Gap of a frustration-free condensate with 3 modes

N bosons with annihilators a, b, c have the Hamiltonian H/N, where H = 3B₁†B₁ + B₂†B₂ + 3B₃†B₃ and
B₁ = a² − bc
B₂ = ab − c²
B₃ = ac − b²
Bound the least nonzero level Δ as N → ∞.

All bounds are rounded outwards (lower ones down, upper ones up). The percentage width comes from the printed bounds.

H is a sum of positive terms hᵢⱼ, one for each pair of particles. On monomials in the creation operators it acts by differentiation, and is an integer matrix. Two particles: H = [[6,−3], [−6,3]] on a²,bc; H = [[1,−2], [−1,2]] on ab,c²; H = [[3,−6], [−3,6]] on ac,b². So a pair term has norm 9.

Upper bounds. A condensate φ on which every B vanishes has zero energy. Move one boson to an eigenvector of the weighted sum of ∇B∇Bᵀ/|φ|². That state is an eigenstate of H/N up to an error of order 1/√N, so each nonzero eigenvalue x is at least Δ. For example, by amplitudes a:b:c,
1:1:1 has [[16,−11,−5], [−11,16,−5], [−5,−5,10]]/3, x(x − 5)(x − 9) = 0, so Δ ≤ 5.

Lower bounds. H² sums products of pair terms that coincide (≥ 0), share one particle (T) or are disjoint (R ≥ 0). If T + tR ≥ κH for n particles and some fixed t, averaging over the n-subsets of N particles gives T + tR(n − 3)/(N − 3) ≥ κH(N − 2)/(n − 2). For large N the left side is at most H², so Δ ≥ κ/(n − 2). For n = 3, κ is the least generalized eigenvalue away from the zero mode. On the classes of connected states on which H acts, leaving out repeated spectra:
a³,abc,b³,c³: H = [[18,−3,0,0], [−18,7,−18,−6], [0,−3,18,0], [0,−1,0,6]], T = [[216,−48,54,18], [−288,106,−288,−60], [54,−48,216,18], [18,−10,18,24]], (κ − 9)(κ² − 19κ + 54) = 0, κ = (19 − √145)/2
a²b,ac²,b²c: H = [[8,−2,−6], [−2,8,−6], [−6,−6,12]], T = [[44,10,−54], [10,44,−54], [−54,−54,108]], (5κ − 17)(κ − 9) = 0, κ = 17/5
So Δ ≥ 17/5.
For n = 4, t = 1, κ is the least generalized eigenvalue away from the zero mode. On the classes of connected states on which H acts, leaving out repeated spectra:
a⁴,a²bc,ab³,ac³,b²c²: H = [[36,−3,0,0,0], [−36,17,−18,−6,−12], [0,−6,21,0,−2], [0,−2,0,15,−6], [0,−6,−3,−9,20]], T + R = [[1080,−132,54,18,36], [−1584,448,−486,−66,−264], [216,−162,384,54,−4], [72,−22,54,192,−132], [216,−132,−6,−198,364]], (κ − 18)(47κ³ − 2789κ² + 47546κ − 225000) = 0, κ = 7.922
a³c,a²b²,abc²,b³c,c⁴: H = [[27,−6,−6,0,0], [−9,16,−2,−9,0], [−18,−4,15,−18,−12], [0,−6,−6,27,0], [0,0,−1,0,12]], T + R = [[648,−180,−186,162,72], [−270,252,52,−270,24], [−558,104,344,−558,−288], [162,−180,−186,648,72], [18,4,−24,18,120]], (κ − 18)(κ³ − 51κ² + 726κ − 3032) = 0, κ = 7.778
So Δ ≥ 3.88.

Lower bounds on Δ as n grows. Knabe's version uses only the n-particle gap ε and the pair term's norm, and the other columns are κ/(n − 2):
n | largest matrix | gap ε of H ≥ | Knabe (ε − 9)/(n − 2) | t = 0 | t = 1 | t = 100 | seconds
3 | 4 | 6.654 | none | 17/5 | 17/5 | 17/5 | 0.03
4 | 5 | 11.74 | 1.37 | 3.46 | 3.88 | 4.965 | 0.03
5 | 7 | 17.67 | 2.89 | 3.50 | 4.19 | 4.983 | 0.03
7 | 12 | 28.57 | 3.914 | 3.56 | 4.49 | 4.9919 | 0.03
10 | 22 | 43.72 | 4.34 | 3.62 | 4.67 | 4.9954 | 0.04
15 | 46 | 68.79 | 4.59 | 3.67 | 4.79 | 4.9973 | 0.06
25 | 117 | 118.8 | 4.77 | 3.70 | 4.88 | 4.9985 | 0.2

So 4.9985 ≤ Δ ≤ 5, a width of 0.030% of the upper bound. A worst state (uncertified) at n = 25, t = 100 has mean composition 33:33:34%, against 33:33:33% (100% in all before rounding) for the best condensate above.